The best order of 5 unequal ions on a ring

5 classical particles move on a circle of radius 1: 2 of kind A (charge q = 2), 1 of kind B (charge q = 3), 1 of kind C (charge q = 6) and 1 of kind D (charge q = 9). A pair at chord distance r adds qq′/r. Find the order in the ground state, and enclose its energy E₀.

Bounds, including the cost of other orders, are rounded outwards (lower ones down, upper ones up), and the closest rival's energy down and its slack up. Percentages come from the printed bounds.

Clusters first. Each pair is best off diametrically opposite, which gives AA 1 × 2, AB 2 × 3, AC 2 × 6, AD 2 × 9, BC 1 × 9, BD 1 × 13.5, CD 1 × 27. So E₀ ≥ 87.5. The sum of a triple's three such pair energies has the minimum (certified as below) AAB 9.206 (×1), AAC 15.816 (×1), AAD 22.265 (×1), ABC 20.409 (×2), ABD 28.524 (×2), ACD 46.755 (×2), BCD 56.052 (×1). Each pair lies in 3 triples, and dividing the total by 3 gives E₀ ≥ 98.23. The 5 clusters of 4, divided by 3, give 106.74.

In a fixed cyclic order a pair's angle θ stays between 0 and 2π, and with r = 2 sin(θ/2) its energy has a second derivative of at least (1/8)qq′. Under shifts δ with Σqδ = 0, the pairs' Taylor terms ½ × (1/8)qq′(δ − δ′)² add up to (11/8)Σqδ², as Σq = 22. So trial angles with net torques G (per radian) bound their whole order by E ≥ E_trial − Σ (2/11)G²/q. Take ABCAD at 0, 53, 128, 198, 280 degrees. For each later particle, a row gives the distance, the pair energy and the torque on that particle, each calculated from the angles.
A₁ | 0.892, 6.7235, 6.743 | 1.798, 6.6756, 1.628 | 1.975, 2.0249, −0.16 | 1.286, 14.0015, −8.343
B₂ | 1.218, 14.7841, 9.634 | 1.907, 3.1456, 0.496 | 1.834, 14.721, −3.2
C₃ | 1.147, 10.4607, 7.47 | 1.941, 27.8266, 3.469
A₄ | 1.312, 13.7183, 7.891
particle | G | slack
A₁ | 0.132 | 0.0016
B₂ | −0.187 | 0.0021
C₃ | 0.323 | 0.0032
A₄ | −0.085 | 0.00066
D₅ | −0.183 | 0.00068
The rows' pair energies sum to 29.4255 + 32.6507 + 38.2873 + 13.7183. The minimum for ABCAD is therefore in [114.0735, 114.0818].

trial for ABCAD | lower | upper | gap/E₀
equal spacing | 108.9 | 115.4 | 5.7%
equilibrium rounded to 5° | 113.97 | 114.11 | 0.12%
equilibrium rounded to 1° | 114.0735 | 114.0818 | 0.0073%
equilibrium rounded to 0.1° | 114.07987 | 114.08002 | 0.00013%
Measured from the final upper bound, the cluster bounds leave 23%, 14% and 6.4%.

The closest rival, ABDAC, taken at 0, 52, 141, 223, 293, has the torques −0.071, 0.174, 0.131, 0.116, −0.35, so it can't go below its energy less its slack, 114.1323 − 0.0076 = 114.1247. Certifying all 6 orders (up to rotation and reflection) at their equilibria, in interval arithmetic, took under 0.01 s.
rank | order | spacings, each to the nearest degree | E, at least
1 | ABCAD | 53, 75, 70, 82, 80 | 114.07999
2 | ABDAC | 52, 89, 82, 69, 67 | 114.1301
3 | AACBD | 46, 67, 77, 90, 80 | 114.1762
4 | ABACD | 52, 51, 67, 110, 80 | 114.503
5 | AABCD | 45, 51, 75, 110, 79 | 114.583
6 | AABDC | 44, 51, 88, 110, 67 | 114.645
The first equilibrium's energy is at most 114.08000. So 114.07999 ≤ E₀ ≤ 114.08000, and the ground state is ABCAD. Any inequivalent order costs at least 0.050 more, about 0.044% of E₀.